Bazley's bounds for two anyons with statistics parameter 1/5 in a trap, with dipolar repulsion

Two anyons in a plane gain the phase exp(iπα), α = 1/5, on exchange, and their wavefunction vanishes at contact. They have H = ½(p₁² + p₂² + r₁² + r₂²) + V in oscillator units, with V = 10/r³ at distance r. E is the second level with relative angular momentum −2 + α and an unexcited centre of mass.

Bounds are rounded outwards (lower ones down, upper ones up). Gaps and other percentages come from the printed numbers.

Write the state as f(r) times the free r^(9/5) exp(−r²/4). On f, H = 19/5 + K + V, and means ⟨…⟩ have the weight r^(23/5) exp(−r²/2). Here Krᵏ = k rᵏ − k(k + 18/5) rᵏ⁻², so Kr² = −56/5 + 2r². ⟨Krᵏ⟩ = 0 and ⟨r⟩ = μ = √2 Γ(33/10)/Γ(14/5) ≈ 2.263629 give ⟨r⁻³⟩ = (25/299)μ, ⟨r⁻¹⟩ = (5/23)μ, ⟨r²⟩ = 28/5, ⟨r³⟩ = (33/5)μ, ⟨r⁴⟩ = 1064/25, ⟨r⁵⟩ = (1419/25)μ and ⟨r⁷⟩ = (75207/125)μ.

K has eigenfunctions f₀ = 1 and f₁ = 1 − (5/28)r², at 0 and 2, and ⟨f₁²⟩ = ⟨1 − (5/14)r² + (25/784)r⁴⟩ = 1 − 2 + 19/14 = 5/14. If P projects on the first n, Schwarz's inequality gives Bazley's V ≥ P(PV⁻¹P)⁻¹P. K plus this smaller operator is an n × n matrix with all other levels untouched, so its levels are lower bounds. V⁻¹ = r³/10 needs
⟨f₀|r³|f₀⟩ = ⟨r³⟩ = (33/5)μ
⟨f₀|r³|f₁⟩ = ⟨r³ − (5/28)r⁵⟩ = (33/5)μ − (1419/140)μ = −(99/28)μ
⟨f₁|r³|f₁⟩ = ⟨r³ − (5/14)r⁵ + (25/784)r⁷⟩ = (33/5)μ − (1419/70)μ + (75207/3920)μ = (4323/784)μ.
Normalized, V⁻¹ ≈ [[1.494, −1.339], [−1.339, 3.495]], which is inverted before rounding.
For n = 2, inverting and adding K gives [[1.01959, 0.39071], [0.39071, 2.43585]], with second eigenvalue 1.72772 + √(0.70813² + 0.39071²) ≈ 2.536 < 4, so E − 19/5 ≥ 2.536.

From above, ⟨1/r³ − (5/28)/r⟩ = (25/299)μ − (25/644)μ = (375/8372)μ and ⟨1/r³ − (5/14)/r + (25/784)r⟩ = (25/299)μ − (25/322)μ + (25/784)μ = (8875/234416)μ give the Ritz matrix [[1.893, 1.697], [1.697, 4.400]], with second eigenvalue 3.1465 + √(1.2535² + 1.697²) ≈ 5.256. Here are the bounds on E − 19/5, with gaps relative to V's shift of this level, about 1.12.
n | lower | upper | gap
2 | 2.536 | 5.256 | 243%
3 | 2.930 | 3.171 | 22%
4 | 3.056 | 3.130 | 6.6%
8 | 3.1146 | 3.1171 | 0.22%
16 | 3.11680 | 3.11695 | 0.013%
32 | 3.116821 | 3.116869 | 0.0043%
The last step divides the gap by 0.013/0.0043 ≈ 3.0, and 54% of the rest is the lower bound's, measured from the middle of the final enclosure. Inner projections and Rayleigh–Ritz on 24 powers of r, odd ones included (0.25 s), give 3.1168471313 ≤ E − 19/5 ≤ 3.1168471343. Altogether 6.9168471313 ≤ E ≤ 6.9168471343.